# Bounds from the two-particle reduced Hamiltonian: one N–H σ bond and one N–N π bond of isodiazene

Isodiazene (H₂N₂, SMILES [NH2+]=[N-], with its heavy atoms numbered from the left). Bond lengths in Å: N1–N2 1.19; N1–H4 1.06. We keep 4 electrons in 4 localized RHF/6-31G orbitals, and freeze the other 12. Filled in the mean field: 1 = σ(N1–H4), 2 = π(N1–N2). Empty: 3 = π*(N1–N2), 4 = σ*(N1–H4).

H = Σ h_pq E_pq + ½ Σ (pq|rs) (E_pq E_rs − δ_qr E_ps), where E_pq = a†_p↑ a_q↑ + a†_p↓ a_q↓. It is defined by these rounded integrals, in units of 10 millihartree, with h_pq = h_qp and (pq|rs) = (qp|rs) = (rs|pq). Any others are zero.
h11 = −258, h22 = −209, h33 = −140, h44 = −155, h14 = −29, h23 = −30
(11|11) = 75, (11|22) = 50, (11|33) = 39, (11|44) = 66, (22|22) = 57, (22|33) = 50, (22|44) = 46, (33|33) = 64, (33|44) = 37, (44|44) = 65
(12|12) = 4, (13|13) = 2, (14|14) = 17, (23|23) = 13, (24|24) = 2, (34|34) = 1
(11|14) = 6, (11|23) = 12, (22|14) = 12, (22|23) = 8, (33|14) = 8, (33|23) = −8, (44|14) = 1, (44|23) = 10
(12|13) = 2, (12|24) = 2, (12|34) = 2, (13|24) = 1, (13|34) = 1, (14|23) = 5, (24|34) = 1

Proved bounds are rounded outwards, and the gaps between them come from the printed numbers. Means, estimates and other approximate numbers below are rounded one at a time, so a list of them can miss its exact total in the last digit, and one that shows as zero may just be small. The bounds and gains that are used to compare choices come from unrounded coefficients, so a proof with rounded ones can differ from them. Choices that are combined are tuned again together, so their gains do not simply add.

The aim is to bound the lowest energy E of 4 electrons from below, with a proof that diagonalizes only a two-particle matrix.

## A trial state

H is small enough to diagonalize numerically, so we use the ground state and its energy to choose a short trial state, allowing up to nine configurations and 36 determinants in all. For an upper bound, mix these configurations, where |2↑↓0⟩ means a†_1↑ a†_1↓ a†_2↑ a†_3↓ acting on the vacuum, and so on:
φ1 = |2200⟩
φ2 = |2020⟩
φ3 = |0202⟩
φ4 = |↑↑↓↓⟩ − 2|↑↓↑↓⟩ + |↑↓↓↑⟩ + |↓↑↑↓⟩ − 2|↓↑↓↑⟩ + |↓↓↑↑⟩
φ5 = |2↑↓0⟩ − |2↓↑0⟩
The determinant |2200⟩ has the energy −2·258 − 2·209 + 75 + 57 + 4·50 − 2·4 = −610. By the Slater–Condon rules, the lower triangle of ⟨φi|H + 610|φj⟩ is
φ1: 0
φ2: 13, 105
φ3: 17, 0, 184
φ4: 30, 18, 18, 1794
φ5: 0, −32, 0, −30, 110
Take ψ = 100 φ1 − 13 φ2 − 9 φ3 − φ4 − 4 φ5. Then ⟨ψ|H + 610|ψ⟩ = −36973 and ⟨ψ|ψ⟩ = 10294, so E ≤ −610 − 36973/10294 ≤ −613.59.

## Putting every pair in the lowest pair state

Each of N particles belongs to N − 1 pairs, so H is the sum over all pairs of M/(N − 1), where M = h(1) + h(2) + (N − 1) v(1, 2) is Coleman's reduced Hamiltonian for two particles, and v is the repulsion. If M's lowest eigenvalue is m, then M − m is a sum of projectors on pair states, each of which contributes the square of an operator that removes a pair. There are N(N − 1)/2 pairs, so E ≥ N m/2.

Write s12 for the singlet pair state of orbitals 1 and 2, t12 for their triplets, and so on. The diagonal of M is 2 h_pp + (N − 1)(pp|pp) for s_pp, and h_pp + h_qq + (N − 1)((pp|qq) ± (pq|pq)) for s_pq and t_pq. All eigenvalues below include the off-diagonal elements too, and were bounded in exact arithmetic.

With N = 4 electrons, the diagonal is
s11 −291, s12 −305, s13 −275, s14 −164, s22 −247, s23 −160, s24 −220, s33 −88, s34 −181, s44 −115
t12 −329, t13 −287, t14 −266, t23 −238, t24 −232, t34 −187
Its lowest singlet and triplet eigenvalues are at least −311.95 and −330.04, so E ≥ −2·330.04 = −660.08.

The same can be done with the 4 holes. The completely filled state has the energy −189. Holes repel each other as electrons do, and their one-particle matrix is minus the Fock matrix of that state, h′_pq = −h_pq − Σ_r (2 (pq|rr) − (pr|rq)):
h′11 = −104, h′22 = −121, h′33 = −160, h′44 = −188, h′14 = −15, h′23 = −11

With N = 4 holes, the diagonal is
s11 17, s12 −63, s13 −141, s14 −43, s22 −71, s23 −92, s24 −165, s33 −128, s34 −234, s44 −181
t12 −87, t13 −153, t14 −145, t23 −170, t24 −177, t34 −240
Its lowest singlet and triplet eigenvalues are at least −241.2 and −244.36, so E ≥ −189 − 2·244.36 = −677.72.

Electrons do better, so go on with electrons. The bound is still about 46.5 below the upper bound.

## Limits on how the pairs can be distributed

From now on let s12 and t12 also stand for the mean numbers of electron pairs in those states, and n1 for the mean number of electrons in orbital 1. Counting pairs gives 3 n1 = 2 s11 + Σ_q (s1q + t1q), over q ≠ 1. The bound lets all 6 pairs sit in one state, which fermions can't do. None of these quantities can be negative:
- 3 − Σ s, summed over all singlet states, which is half the excess of the total spin squared over its least value.
- 1 − n_p + s_pp, 2 − n_p − n_q + 2 s_pq and 6 − 3 n_p − 3 n_q + 2 t_pq, from squaring the operators that add a pair of electrons (the Q condition).
- n_p − 2 s_pp, n_p + s_pq − t_pq and 3 n_p − 3 s_pq − t_pq, from squaring the operators that flip a spin in p, or move a particle from p to q without or with a spin matrix (the G condition).
Subtracting any positive multiples of them from H only lowers it, and changes only the diagonal of M and a constant. Subtracting x s_pq or x t_pq lowers that element by 3x, and subtracting x n_p lowers each element by x for each of its particles in p.

Optimizing all 45 quantities together shows that they could raise the bound to about −626.67 (computed, not proved), and we look for a short proof that comes close to that. We add a few quantities at a time, and stop when the rest would close little of the gap to the upper bound.

## Round 1

The bound so far would be reached by about these numbers of pairs, after sharing out any under 0.1 among the rest:
t12 = 6
They imply n ≈ (2.00, 2.00, 0.00, 0.00), against (1.98, 1.96, 0.04, 0.02) in ψ. By itself a quantity can help only if it is negative for these numbers, and it can be used most heavily if it is nearly zero in ψ. Each table has a selection of the quantities not yet subtracted. Of those that are clearly negative, it has up to seven that are most negative compared with their effect on M, and any with Σ s. Of those that are clearly positive, it has the one that is smallest in ψ. The last column is what each quantity would add alone, with the best multiples (computed, not proved).

| quantity | for these numbers | in ψ | gain |
| --- | --- | --- | --- |
| 3 − Σ s | 3.00 | 0.00 | 0.0 |
| 1 − n1 + s11 | −1.00 | 0.01 | 11.7 |
| 1 − n2 + s22 | −1.00 | 0.02 | 21.4 |
| 2 − n1 − n2 + 2 s12 | −2.00 | 0.00 | 6.3 |
| n1 + s12 − t12 | −4.00 | 0.04 | 12.6 |
| n2 + s12 − t12 | −4.00 | 0.02 | 12.7 |

Optimizing these together, and leaving out those that add little, leads us to subtract
6.9(3 − Σ s) + 27.2(1 − n2 + s22) + 6.6(n2 + s12 − t12)

This leaves the constant 47.9 to pay, and the diagonal of M becomes
s11 −270.3, s12 −283.5, s13 −254.3, s14 −143.3, s22 −266.7, s23 −118.7, s24 −178.7, s33 −67.3, s34 −160.3, s44 −94.3
t12 −288.6, t13 −287, t14 −266, t23 −217.4, t24 −211.4, t34 −187
Its lowest singlet and triplet eigenvalues are at least −290.46 and −290.36, so E ≥ −2·290.46 − 47.9 = −628.82.

## Round 2

The bound so far would be reached by about these numbers of pairs, after sharing out any under 0.1 among the rest:
s11 = 1.39, s12 = 1.04, s22 = 0.5, t12 = 2.58, t13 = 0.49
They imply n ≈ (2.30, 1.54, 0.16, 0.00).

| quantity | for these numbers | in ψ | gain |
| --- | --- | --- | --- |
| n1 − 2 s11 | −0.48 | 0.00 | 0.4 |
| 3 n2 − 3 s12 − t12 | −1.08 | 0.05 | 1.5 |
| 2 − n1 − n3 + 2 s13 | −0.46 | 0.02 | 0.2 |
| 6 − 3 n1 − 3 n3 + 2 t13 | −0.40 | 0.05 | 0.9 |
| n3 + s13 − t13 | −0.33 | 0.00 | 0.2 |
| 2 − n1 − n4 + 2 s14 | −0.30 | 0.00 | 0.8 |
| 6 − 3 n1 − 3 n4 + 2 t14 | −0.89 | 0.00 | 1.0 |
| 6 − 3 n2 − 3 n3 + 2 t23 | 0.89 | 0.00 | 0.0 |

Optimizing these together with the ones subtracted earlier, and leaving out those that add little, leads us to subtract, in all,
11.7(3 − Σ s) + 17.2(n2 + s12 − t12) + 8.1(3 n2 − 3 s12 − t12) + 5.1(6 − 3 n2 − 3 n3 + 2 t23)

This leaves the constant 65.7 to pay, and the diagonal of M becomes
s11 −255.9, s12 −274.8, s13 −224.6, s14 −128.9, s22 −264.3, s23 −135.8, s24 −211.1, s33 −22.3, s34 −130.6, s44 −79.9
t12 −279.3, t13 −271.7, t14 −266, t23 −279.5, t24 −258.2, t34 −171.7
Its lowest singlet and triplet eigenvalues are at least −280.69 and −280.73, so E ≥ −2·280.73 − 65.7 = −627.16.

## Where the slack is

As we saw, all the quantities together give about −626.67. They only change the diagonal of M. The full D, Q and G conditions, whose squares also mix different orbitals, would give about −613.87 with the same limit on the spin (both computed, not proved).

The lower bound is at most 13.57 below the upper bound. Evaluating each nonnegative part in ψ shows where that slack lies.

| part | slack |
| --- | --- |
| 11.7(3 − Σ s) | 0.00 |
| 17.2(n2 + s12 − t12) | 0.30 |
| 8.1(3 n2 − 3 s12 − t12) | 0.39 |
| 5.1(6 − 3 n2 − 3 n3 + 2 t23) | 0.00 |
| the pairs above the lowest eigenvalue of M | 12.88 |

## Result

So −627.16 ≤ E ≤ −613.59 is proved for this Hamiltonian. The window is 13.57 wide (about 136 millihartree). Diagonalizing in floating point gives E ≈ −613.74, which isn't part of the proof.

# The same method for one N–H σ bond and one N–N π bond of isodiazene with its N1–H4 bond stretched to 1.45 Å

Isodiazene (H₂N₂, SMILES [NH2+]=[N-], with its heavy atoms numbered from the left), with its N1–H4 bond stretched from 1.06 to 1.45 Å. Bond lengths in Å: N1–N2 1.19. We keep 4 electrons in 4 localized RHF/6-31G orbitals, and freeze the other 12. Filled in the mean field: 1 = σ(N1–H4), 2 = π(N1–N2). Empty: 3 = π*(N1–N2), 4 = σ*(N1–H4).

H = Σ h_pq E_pq + ½ Σ (pq|rs) (E_pq E_rs − δ_qr E_ps), where E_pq = a†_p↑ a_q↑ + a†_p↓ a_q↓. It is defined by these rounded integrals, in units of 10 millihartree, with h_pq = h_qp and (pq|rs) = (qp|rs) = (rs|pq). Any others are zero.
h11 = −209, h22 = −199, h33 = −138, h44 = −153, h14 = −30, h23 = −26
(11|11) = 59, (11|22) = 45, (11|33) = 36, (11|44) = 55, (22|22) = 56, (22|33) = 51, (22|44) = 43, (33|33) = 63, (33|44) = 37, (44|44) = 55
(12|12) = 3, (13|13) = 1, (14|14) = 16, (23|23) = 14, (24|24) = 2, (34|34) = 1
(11|14) = 6, (11|23) = 10, (22|14) = 13, (22|23) = 7, (33|14) = 10, (33|23) = −7, (44|14) = 2, (44|23) = 8
(12|13) = 2, (12|24) = 2, (12|34) = 1, (13|24) = 1, (13|34) = 1, (14|23) = 5, (24|34) = 1

The aim is to bound the lowest energy E of 4 electrons from below, with a proof that diagonalizes only a two-particle matrix.

## A trial state

H is small enough to diagonalize numerically, so we use the ground state and its energy to choose a short trial state, allowing up to nine configurations and 36 determinants in all. For an upper bound, mix these configurations, where |2200⟩ means a†_1↑ a†_1↓ a†_2↑ a†_2↓ acting on the vacuum, and so on:
φ1 = |2200⟩
φ2 = |0202⟩
φ3 = |2020⟩
φ4 = |↑↑↓↓⟩ − 2|↑↓↑↓⟩ + |↑↓↓↑⟩ + |↓↑↑↓⟩ − 2|↓↑↓↑⟩ + |↓↓↑↑⟩
The determinant |2200⟩ has the energy −2·209 − 2·199 + 59 + 56 + 4·45 − 2·3 = −527. By the Slater–Condon rules, the lower triangle of ⟨φi|H + 527|φj⟩ is
φ1: 0
φ2: 16, 102
φ3: 14, 0, 97
φ4: 30, 24, 24, 1308
Take ψ = 50 φ1 − 7 φ2 − 7 φ3 − φ4. Then ⟨ψ|H + 527|ψ⟩ = −12269 and ⟨ψ|ψ⟩ = 2610, so E ≤ −527 − 12269/2610 ≤ −531.70.

## Putting every pair in the lowest pair state

All eigenvalues below include the off-diagonal elements too, and were bounded in exact arithmetic.

With N = 4 electrons, the diagonal is
s11 −241, s12 −264, s13 −236, s14 −149, s22 −230, s23 −142, s24 −217, s33 −87, s34 −177, s44 −141
t12 −282, t13 −242, t14 −245, t23 −226, t24 −229, t34 −183
Its lowest singlet and triplet eigenvalues are at least −272.1 and −283.82, so E ≥ −2·283.82 = −567.64.

The same can be done with the 4 holes. The completely filled state has the energy −171. Holes repel each other as electrons do, and their one-particle matrix is minus the Fock matrix of that state, h′_pq = −h_pq − Σ_r (2 (pq|rr) − (pr|rq)):
h′11 = −102, h′22 = −116, h′33 = −157, h′44 = −153, h′14 = −21, h′23 = −7

With N = 4 holes, the diagonal is
s11 −27, s12 −74, s13 −148, s14 −42, s22 −64, s23 −78, s24 −134, s33 −125, s34 −196, s44 −141
t12 −92, t13 −154, t14 −138, t23 −162, t24 −146, t34 −202
Its lowest singlet and triplet eigenvalues are at least −203.27 and −206.11, so E ≥ −171 − 2·206.11 = −583.22.

Electrons do better, so go on with electrons. The bound is still about 35.9 below the upper bound.

## Limits on how the pairs can be distributed

From now on let s12 and t12 also stand for the mean numbers of electron pairs in those states, and n1 for the mean number of electrons in orbital 1. Counting pairs gives 3 n1 = 2 s11 + Σ_q (s1q + t1q), over q ≠ 1. None of these quantities can be negative:
- 3 − Σ s, summed over all singlet states, which is half the excess of the total spin squared over its least value.
- 1 − n_p + s_pp, 2 − n_p − n_q + 2 s_pq and 6 − 3 n_p − 3 n_q + 2 t_pq, from squaring the operators that add a pair of electrons (the Q condition).
- n_p − 2 s_pp, n_p + s_pq − t_pq and 3 n_p − 3 s_pq − t_pq, from squaring the operators that flip a spin in p, or move a particle from p to q without or with a spin matrix (the G condition).
Subtracting x s_pq or x t_pq lowers that element by 3x, and subtracting x n_p lowers each element by x for each of its particles in p.

Optimizing all 45 quantities together shows that they could raise the bound to about −545.90 (computed, not proved), and we look for a short proof that comes close to that.

## Round 1

The bound so far would be reached by about these numbers of pairs, after sharing out any under 0.1 among the rest:
t12 = 6
They imply n ≈ (2.00, 2.00, 0.00, 0.00), against (1.96, 1.96, 0.04, 0.04) in ψ. The last column is what each quantity would add alone, with the best multiples (computed, not proved).

| quantity | for these numbers | in ψ | gain |
| --- | --- | --- | --- |
| 3 − Σ s | 3.00 | 0.00 | 0.0 |
| 1 − n1 + s11 | −1.00 | 0.02 | 11.2 |
| 1 − n2 + s22 | −1.00 | 0.02 | 17.4 |
| 2 − n1 − n2 + 2 s12 | −2.00 | 0.01 | 4.0 |
| n1 + s12 − t12 | −4.00 | 0.04 | 8.1 |
| n2 + s12 − t12 | −4.00 | 0.04 | 8.1 |

Optimizing these together, and leaving out those that add little, leads us to subtract
14.3(1 − n2 + s22) + 2(n2 + s12 − t12)

This leaves the constant 14.3 to pay, and the diagonal of M becomes
s11 −241, s12 −257.7, s13 −236, s14 −149, s22 −248.3, s23 −129.7, s24 −204.7, s33 −87, s34 −177, s44 −141
t12 −263.7, t13 −242, t14 −245, t23 −213.7, t24 −216.7, t34 −183
Its lowest singlet and triplet eigenvalues are at least −265.97 and −266.01, so E ≥ −2·266.01 − 14.3 = −546.32.

## Where the slack is

As we saw, all the quantities together give about −545.90. They only change the diagonal of M. The full D, Q and G conditions, whose squares also mix different orbitals, would give about −532.08 with the same limit on the spin (both computed, not proved).

The lower bound is at most 14.62 below the upper bound.

| part | slack |
| --- | --- |
| 14.3(1 − n2 + s22) | 0.27 |
| 2(n2 + s12 − t12) | 0.09 |
| the pairs above the lowest eigenvalue of M | 14.26 |

## Result

So −546.32 ≤ E ≤ −531.70 is proved for this Hamiltonian. The window is 14.62 wide (about 146 millihartree). Diagonalizing in floating point gives E ≈ −531.92, which isn't part of the proof.

# The same method for 4 electrons in 4 orbitals of isodiazene with its N1–H4 bond stretched to 2.05 Å

Isodiazene (H₂N₂, SMILES [NH2+]=[N-], with its heavy atoms numbered from the left), with its N1–H4 bond stretched from 1.06 to 2.05 Å. Bond lengths in Å: N1–N2 1.19; N1–H3 1.06. We keep 4 electrons in 4 localized RHF/6-31G orbitals, and freeze the other 12. Filled in the mean field: 1 = σ(H3–N1–H4), 2 = π(N1–N2). Empty: 3 = π*(N1–N2), 4 = σ*(N2–N1–H4).

H = Σ h_pq E_pq + ½ Σ (pq|rs) (E_pq E_rs − δ_qr E_ps), where E_pq = a†_p↑ a_q↑ + a†_p↓ a_q↓. It is defined by these rounded integrals, in units of 10 millihartree, with h_pq = h_qp and (pq|rs) = (qp|rs) = (rs|pq). Any others are zero.
h11 = −191, h22 = −195, h33 = −145, h44 = −140, h14 = 29, h23 = −24
(11|11) = 48, (11|22) = 42, (11|33) = 37, (11|44) = 40, (22|22) = 55, (22|33) = 53, (22|44) = 40, (33|33) = 61, (33|44) = 40, (44|44) = 46
(12|12) = 1, (13|13) = 1, (14|14) = 10, (23|23) = 16, (24|24) = 1, (34|34) = 1
(11|14) = −8, (11|23) = 10, (22|14) = −11, (22|23) = 6, (33|14) = −9, (33|23) = −5, (44|14) = −2, (44|23) = 3
(12|13) = 1, (12|24) = −1, (12|34) = −1, (13|24) = −1, (14|23) = −5

The aim is to bound the lowest energy E of 4 electrons from below, with a proof that diagonalizes only a two-particle matrix.

## A trial state

H is small enough to diagonalize numerically, so we use the ground state and its energy to choose a short trial state, allowing up to nine configurations and 36 determinants in all. For an upper bound, mix these configurations, where |2↑↓0⟩ means a†_1↑ a†_1↓ a†_2↑ a†_3↓ acting on the vacuum, and so on:
φ1 = |2200⟩
φ2 = |2020⟩
φ3 = |0202⟩
φ4 = |↑↑↓↓⟩ − 2|↑↓↑↓⟩ + |↑↓↓↑⟩ + |↓↑↑↓⟩ − 2|↓↑↓↑⟩ + |↓↓↑↑⟩
φ5 = |2↑↓0⟩ − |2↓↑0⟩
The determinant |2200⟩ has the energy −2·191 − 2·195 + 48 + 55 + 4·42 − 2·1 = −503. By the Slater–Condon rules, the lower triangle of ⟨φi|H + 503|φj⟩ is
φ1: 0
φ2: 16, 86
φ3: 10, 0, 92
φ4: −30, −24, −24, 1152
φ5: 2, −20, 0, 12, 108
Take ψ = 50 φ1 − 9 φ2 − 5 φ3 + φ4 − 3 φ5. Then ⟨ψ|H + 503|ψ⟩ = −12090 and ⟨ψ|ψ⟩ = 2636, so E ≤ −503 − 12090/2636 ≤ −507.58.

## Putting every pair in the lowest pair state

All eigenvalues below include the off-diagonal elements too, and were bounded in exact arithmetic.

With N = 4 electrons, the diagonal is
s11 −238, s12 −257, s13 −222, s14 −181, s22 −225, s23 −133, s24 −212, s33 −107, s34 −162, s44 −142
t12 −263, t13 −228, t14 −241, t23 −229, t24 −218, t34 −168
Its lowest singlet and triplet eigenvalues are at least −263.11 and −264.86, so E ≥ −2·264.86 = −529.72.

The same can be done with the 4 holes. The completely filled state has the energy −184. Holes repel each other as electrons do, and their one-particle matrix is minus the Fock matrix of that state, h′_pq = −h_pq − Σ_r (2 (pq|rr) − (pr|rq)):
h′11 = −83, h′22 = −112, h′33 = −158, h′44 = −134, h′14 = 20, h′23 = −2

With N = 4 holes, the diagonal is
s11 −22, s12 −66, s13 −127, s14 −67, s22 −59, s23 −63, s24 −123, s33 −133, s34 −169, s44 −130
t12 −72, t13 −133, t14 −127, t23 −159, t24 −129, t34 −175
Its lowest singlet and triplet eigenvalues are at least −172.45 and −177.34, so E ≥ −184 − 2·177.34 = −538.68.

Electrons do better, so go on with electrons. The bound is still about 22.1 below the upper bound.

## Limits on how the pairs can be distributed

From now on let s12 and t12 also stand for the mean numbers of electron pairs in those states, and n1 for the mean number of electrons in orbital 1. Counting pairs gives 3 n1 = 2 s11 + Σ_q (s1q + t1q), over q ≠ 1. None of these quantities can be negative:
- 3 − Σ s, summed over all singlet states, which is half the excess of the total spin squared over its least value.
- 1 − n_p + s_pp, 2 − n_p − n_q + 2 s_pq and 6 − 3 n_p − 3 n_q + 2 t_pq, from squaring the operators that add a pair of electrons (the Q condition).
- n_p − 2 s_pp, n_p + s_pq − t_pq and 3 n_p − 3 s_pq − t_pq, from squaring the operators that flip a spin in p, or move a particle from p to q without or with a spin matrix (the G condition).
Subtracting x s_pq or x t_pq lowers that element by 3x, and subtracting x n_p lowers each element by x for each of its particles in p.

Optimizing all 45 quantities together shows that they could raise the bound to about −515.91 (computed, not proved), and we look for a short proof that comes close to that.

## Round 1

The bound so far would be reached by about these numbers of pairs, after sharing out any under 0.1 among the rest:
t12 = 5.9, t34 = 0.1
They imply n ≈ (1.97, 1.97, 0.03, 0.03), against (1.98, 1.93, 0.07, 0.02) in ψ. The last column is what each quantity would add alone, with the best multiples (computed, not proved).

| quantity | for these numbers | in ψ | gain |
| --- | --- | --- | --- |
| 3 − Σ s | 3.00 | 0.00 | 0.0 |
| 1 − n1 + s11 | −0.97 | 0.01 | 9.0 |
| 1 − n2 + s22 | −0.97 | 0.03 | 11.0 |
| 2 − n1 − n2 + 2 s12 | −1.93 | 0.01 | 0.6 |
| n1 + s12 − t12 | −3.93 | 0.08 | 1.2 |
| n2 + s12 − t12 | −3.93 | 0.03 | 1.2 |
| n3 + s34 − t34 | −0.07 | 0.08 | 0.3 |
| n4 + s34 − t34 | −0.07 | 0.03 | 0.4 |

Optimizing these together, and leaving out those that add little, leads us to subtract
4.5(1 − n1 + s11) + 8.8(1 − n2 + s22)

This leaves the constant 13.3 to pay, and the diagonal of M becomes
s11 −242.5, s12 −243.7, s13 −217.5, s14 −176.5, s22 −233.8, s23 −124.2, s24 −203.2, s33 −107, s34 −162, s44 −142
t12 −249.7, t13 −223.5, t14 −236.5, t23 −220.2, t24 −209.2, t34 −168
Its lowest singlet and triplet eigenvalues are at least −251.86 and −251.89, so E ≥ −2·251.89 − 13.3 = −517.08.

## Round 2

The bound so far would be reached by about these numbers of pairs, after sharing out any under 0.1 among the rest:
s11 = 0.97, s22 = 0.94, t12 = 4.09
They imply n ≈ (2.01, 1.99, 0.00, 0.00).

| quantity | for these numbers | in ψ | gain |
| --- | --- | --- | --- |
| 3 − Σ s | 1.09 | 0.00 | 0.0 |
| 2 − n1 − n2 + 2 s12 | −2.00 | 0.01 | 0.4 |
| n1 + s12 − t12 | −2.08 | 0.08 | 0.4 |
| n2 + s12 − t12 | −2.10 | 0.03 | 0.4 |

Optimizing these together with the ones subtracted earlier, and leaving out those that add little, leads us to subtract, in all,
4.1(3 − Σ s) + 8.7(1 − n1 + s11) + 8.4(1 − n2 + s22) + 2.4(n2 + s12 − t12)

This leaves the constant 29.4 to pay, and the diagonal of M becomes
s11 −234.4, s12 −237.2, s13 −201, s14 −160, s22 −225.9, s23 −114.7, s24 −193.7, s33 −94.7, s34 −149.7, s44 −129.7
t12 −241.1, t13 −219.3, t14 −232.3, t23 −223, t24 −212, t34 −168
Its lowest singlet and triplet eigenvalues are at least −243.61 and −243.6, so E ≥ −2·243.61 − 29.4 = −516.62.

## Where the slack is

As we saw, all the quantities together give about −515.91. They only change the diagonal of M. The full D, Q and G conditions, whose squares also mix different orbitals, would give about −507.84 with the same limit on the spin (both computed, not proved).

The lower bound is at most 9.04 below the upper bound.

| part | slack |
| --- | --- |
| 4.1(3 − Σ s) | 0.00 |
| 8.7(1 − n1 + s11) | 0.08 |
| 8.4(1 − n2 + s22) | 0.26 |
| 2.4(n2 + s12 − t12) | 0.06 |
| the pairs above the lowest eigenvalue of M | 8.63 |
| rounding of the total and of the rows above | 0.01 |

## Result

So −516.62 ≤ E ≤ −507.58 is proved for this Hamiltonian. The window is 9.04 wide (about 90 millihartree). Diagonalizing in floating point gives E ≈ −507.71, which isn't part of the proof.